Local energies for Rydberg atoms with blockade on a graph of six sites and eight bonds

The bonds ⟨ij⟩ are 1–2, 2–3, 2–4, 2–5, 2–6, 4–5, 4–6, 5–6. Each atom is 0 or 1 (excited, at energy δ), and bonded atoms are never both excited. Each allowed flip has amplitude −g. Enclose the lowest eigenvalue E₀ for
  (a) g = 2; δ = −3
  (b) g = 1; δ = 4
  (c) g = 3 on site 2, 1 on sites 1, 3 and 2 elsewhere; δ = 1 on sites 1, 3 and 4 elsewhere

Bounds are rounded outwards (lower ones down, upper ones up). Percentages come from the rounded numbers as printed.

(a) No off-diagonal element is positive, so by Perron–Frobenius some ground state is nonnegative and has every symmetry. Up to the site permutations (4 5 6), (1 3) and (4 5), the amplitudes (with their weights) are ψ₁ on 000000 (1), ψ₂ on 100000 (2), ψ₃ on 010000 (1), ψ₄ on 000100 (3), ψ₅ on 101000 (1), ψ₆ on 100100 (6), ψ₇ on 101100 (3). The weight w counts the configurations that share an amplitude. H is symmetric for the squared norm Σ wψ², and ⟨H⟩ = Σ wψ(Hψ)/Σ wψ². On the amplitudes, H acts as
  (Hψ)₁ = −4ψ₂ − 2ψ₃ − 6ψ₄
  (Hψ)₂ = −2ψ₁ − 3ψ₂ − 2ψ₅ − 6ψ₆
  (Hψ)₃ = −2ψ₁ − 3ψ₃
  (Hψ)₄ = −2ψ₁ − 3ψ₄ − 4ψ₆
  (Hψ)₅ = −4ψ₂ − 6ψ₅ − 6ψ₇
  (Hψ)₆ = −2ψ₂ − 2ψ₄ − 6ψ₆ − 2ψ₇
  (Hψ)₇ = −2ψ₅ − 4ψ₆ − 9ψ₇
The row sums are −12, −13, −5, −9, −16, −12, −15, so E₀ ≥ −16 (Gershgorin).

For any positive ψ, the lowest level is a weighted average of the entry-by-entry ratios Hψ/ψ, as the overlap of ψ with that nonnegative ground state shows. So the least ratio is a lower bound (Barta), while ⟨H⟩ is an upper bound. ψ = (3, 4, 1, 2, 6, 3, 5) gives Hψ = (−30, −48, −9, −24, −82, −40, −69), with ratios of about −10, −12, −9, −12, −13.67, −13.33, −13.8. The least gives E₀ ≥ −69/5 = −13.8, and ⟨H⟩ = (−90 − 384 − 9 − 144 − 492 − 720 − 1035)/(9 + 32 + 1 + 12 + 36 + 54 + 75) = −958/73 ≤ −13.1232.

ψ = (6, 9, 2, 5, 17, 8, 15) gives Hψ = (−70, −121, −18, −59, −228, −106, −201), with ratios of about −11.67, −13.44, −9, −11.8, −13.41, −13.25, −13.4. The least gives E₀ ≥ −121/9 ≥ −13.4445, and ⟨H⟩ = (−420 − 2178 − 36 − 885 − 3876 − 5088 − 9045)/(36 + 162 + 4 + 75 + 289 + 384 + 675) = −13.248.

ψ = (22, 42, 5, 19, 83, 37, 73) gives Hψ = (−292, −558, −59, −249, −1104, −490, −971), with ratios of about −13.27, −13.29, −11.8, −13.11, −13.30, −13.24, −13.30. The least gives E₀ ≥ −971/73 ≥ −13.3014, and ⟨H⟩ = (−6424 − 46872 − 295 − 14193 − 91632 − 108780 − 212649)/(484 + 3528 + 25 + 1083 + 6889 + 8214 + 15987) = −5657/426 ≤ −13.2793.

Hence −13.3014 ≤ E₀ ≤ −13.2793, a gap of 0.52% of the trial energy's depth below the best unsymmetrized configuration (at −9). Numerically (uncertified) E₀ ≈ −13.2798, so the lower bound has 98% of the slack.

(b) Now
  (Hψ)₁ = −2ψ₂ − ψ₃ − 3ψ₄
  (Hψ)₂ = −ψ₁ + 4ψ₂ − ψ₅ − 3ψ₆
  (Hψ)₃ = −ψ₁ + 4ψ₃
  (Hψ)₄ = −ψ₁ + 4ψ₄ − 2ψ₆
  (Hψ)₅ = −2ψ₂ + 8ψ₅ − 3ψ₇
  (Hψ)₆ = −ψ₂ − ψ₄ + 8ψ₆ − ψ₇
  (Hψ)₇ = −ψ₅ − 2ψ₆ + 12ψ₇
The row sums are −6, −1, 3, 1, 3, 5, 9, so E₀ ≥ −6.

ψ = (4, 2, 1, 1, 1, 1, 1) gives Hψ = (−8, 0, 0, −2, 1, 4, 9), with ratios −2, 0, 0, −2, 1, 4, 9. The least gives E₀ ≥ −2, and ⟨H⟩ = (−32 − 6 + 1 + 24 + 27)/(16 + 8 + 1 + 3 + 1 + 6 + 3) = 7/19 ≤ 0.3685.

ψ = (14, 4, 3, 3, 2, 1, 1) gives Hψ = (−20, −3, −2, −4, 5, 0, 8), with ratios of about −1.43, −0.75, −0.67, −1.33, 2.5, 0, 8. The least gives E₀ ≥ −10/7 ≥ −1.4286, and ⟨H⟩ = (−280 − 24 − 6 − 36 + 10 + 24)/(196 + 32 + 9 + 27 + 4 + 6 + 3) = −312/277 ≤ −1.1263.

ψ = (82, 19, 16, 17, 5, 4, 1) gives Hψ = (−105, −23, −18, −22, −1, −5, −1), with ratios of about −1.28, −1.21, −1.125, −1.29, −0.2, −1.25, −1. The least gives E₀ ≥ −22/17 ≥ −1.2942, and ⟨H⟩ = (−8610 − 874 − 288 − 1122 − 5 − 120 − 3)/(6724 + 722 + 256 + 867 + 25 + 96 + 3) ≤ −1.2679.

Hence −1.2942 ≤ E₀ ≤ −1.2679, a gap of 2.1% of the trial energy's depth below the best unsymmetrized configuration (at 0). Numerically E₀ ≈ −1.2686, so the lower bound has 97% of the slack.

(c) Now
  (Hψ)₁ = −2ψ₂ − 3ψ₃ − 6ψ₄
  (Hψ)₂ = −ψ₁ + ψ₂ − ψ₅ − 6ψ₆
  (Hψ)₃ = −3ψ₁ + 4ψ₃
  (Hψ)₄ = −2ψ₁ + 4ψ₄ − 2ψ₆
  (Hψ)₅ = −2ψ₂ + 2ψ₅ − 6ψ₇
  (Hψ)₆ = −2ψ₂ − ψ₄ + 5ψ₆ − ψ₇
  (Hψ)₇ = −2ψ₅ − 2ψ₆ + 6ψ₇
The row sums are −11, −7, 1, 0, −6, 1, 2, so E₀ ≥ −11.

ψ = (6, 3, 3, 2, 2, 1, 1) gives Hψ = (−27, −11, −6, −6, −8, −4, 0), with ratios of about −4.5, −3.67, −2, −3, −4, −4, 0. The least gives E₀ ≥ −9/2 = −4.5, and ⟨H⟩ = (−162 − 66 − 18 − 36 − 16 − 24)/(36 + 18 + 9 + 12 + 4 + 6 + 3) = −161/44 ≤ −3.6590.

ψ = (20, 9, 8, 6, 6, 3, 2) gives Hψ = (−78, −35, −28, −22, −18, −11, −6), with ratios of about −3.9, −3.89, −3.5, −3.67, −3, −3.67, −3. The least gives E₀ ≥ −39/10 = −3.9, and ⟨H⟩ = (−1560 − 630 − 224 − 396 − 108 − 198 − 36)/(400 + 162 + 64 + 108 + 36 + 54 + 12) = −788/209 ≤ −3.7703.

ψ = (75, 33, 29, 22, 18, 11, 6) gives Hψ = (−285, −126, −109, −84, −66, −39, −22), with ratios of about −3.8, −3.82, −3.76, −3.82, −3.67, −3.55, −3.67. The least gives E₀ ≥ −42/11 ≥ −3.8182, and ⟨H⟩ = (−21375 − 8316 − 3161 − 5544 − 1188 − 2574 − 396)/(5625 + 2178 + 841 + 1452 + 324 + 726 + 108) ≤ −3.7812.

Hence −3.8182 ≤ E₀ ≤ −3.7812, a gap of 0.98% of the trial energy's depth below the best unsymmetrized configuration (at 0). Numerically E₀ ≈ −3.7820, so the lower bound has 98% of the slack.